12 repelling beads joined by 16 springs

Classical beads a to l move in three dimensions. Each of the springs ab, ag, ai, bc, bd, bf, de, di, dl, ef, eh, ek, fg, fj, gh, hi has the energy r²/2, and each of the 66 pairs of beads adds 1/r, r being their distance. Springs can cross. Enclose the lowest energy E₀.

Bounds are rounded outwards (lower ones down, upper ones up), the best c down, and energies in other dimensions up. Gaps come from the printed bounds.

For any w > 0, 1/r ≥ m(w) − wr²/2 with m = (3/2)w^(1/3), and equality at w = 1/r³. Giving each pair a weight w leaves Σ m(w) plus a quadratic form in the positions, with the matrix Ω = L − L(w), where L is the springs' graph Laplacian and L(w) that of the weights. So Ω ⪰ 0 proves E₀ ≥ Σ m(w).

Equal weights. The degrees are 3, 4, 1, 4, 4, 4, 3, 3, 3, 1, 1, 1, and det(λ − L) = λ(λ − 1)(λ − 3)(λ³ − 8λ² + 17λ − 8)²(λ³ − 12λ² + 39λ − 24). Its lowest nonzero root, 0.6571, must cover the eigenvalue 12w of L(w), so w = 0.05475 (rounded down) and E₀ ≥ 37.59.

Paths. There are 16, 24, 20, 6 pairs at graph distances D = 1, 2, 3, 4. Try w = c/D³. By Cauchy–Schwarz a pair's r² is at most D times the sum of r² along a shortest path, so it loads each spring there by c/D², shared equally among such paths. The loads, divided by c, are
bd bf de ef: 1 + 4/4 + 5/9 + 2/16 = 2.6806
bc dl ek fj: 1 + 3/4 + 5/9 + 2/16 = 2.4306
ab di eh fg: 1 + 3/4 + 3/9 + 1/16 = 2.1458
ag ai gh hi: 1 + 2/4 + 2/9 + 1/16 = 1.7847
Loads up to 1 keep Ω ⪰ 0, so c ≈ 0.3731. The unrounded c gives m ≈ 1.0798, 0.5399, 0.3599, 0.2700 and E₀ ≥ 39.05. Testing Ω directly allows c = 0.5089, for 43.31.

Free weights. E is convex in the Gram matrix of the beads, so its minimum in 11 dimensions is easy to find, and its unrounded distances give the best w, here rounded down.
pairs | D | r | w | m
ab di eh fg | 1 | 1.335 | 0.42 | 1.1233
ag ai gh hi | 1 | 1.245 | 0.518 | 1.2047
bc dl ek fj | 1 | 1.405 | 0.36 | 1.0671
bd bf de ef | 1 | 1.532 | 0.277 | 0.9778
ac gj hk il | 2 | 2.405 | 0.0718 | 0.6234
ad af bg bi dh eg ei fh | 2 | 1.921 | 0.141 | 0.7807
ah gi | 2 | 1.760 | 0.183 | 0.8516
be df | 2 | 2.167 | 0.0982 | 0.6920
bj bl cd cf dk ej el fk | 2 | 2.665 | 0.0528 | 0.5627
ae bh dg fi | 3 | 2.366 | 0.0755 | 0.6340
aj al cg ci gk hj hl ik | 3 | 3.155 | 0.0318 | 0.4752
bk ce dj fl | 3 | 3.497 | 0.0233 | 0.4284
cj cl jk kl | 3 | 3.347 | 0.0266 | 0.4478
ak ch gl ij | 4 | 3.757 | 0.0188 | 0.3989
ck jl | 4 | 4.733 | 0.00942 | 0.3168
Ω has the diagonal 0.849, 2.081, 0.294, 2.081, 2.081, 2.081, 0.849, 0.849, 0.849, 0.294, 0.294, 0.294, and exact elimination finds only the positive pivots 0.849, 1.69, 0.08, 1.43, 1.81, 0.921, 0.323, 0.275, 0.003, 0.002, 0.002. So E₀ ≥ 45.891. Weights of 14 digits (0.01 s) give 45.914979, and with the best of 150 descents in 3D,
45.914979 ≤ E₀ ≤ 45.914980.

Relative to the upper bound, the gap is 18% with equal weights, 15% with paths, 5.7% with the best c and under 0.0001% with free weights. The relaxed optimum spans 3 dimensions (numerically), with Σx² = 15.1, 15.1, 7.52 along its principal axes. The best energies found in 1D (61.4082) and in 2D (48.2437) obey the same bound.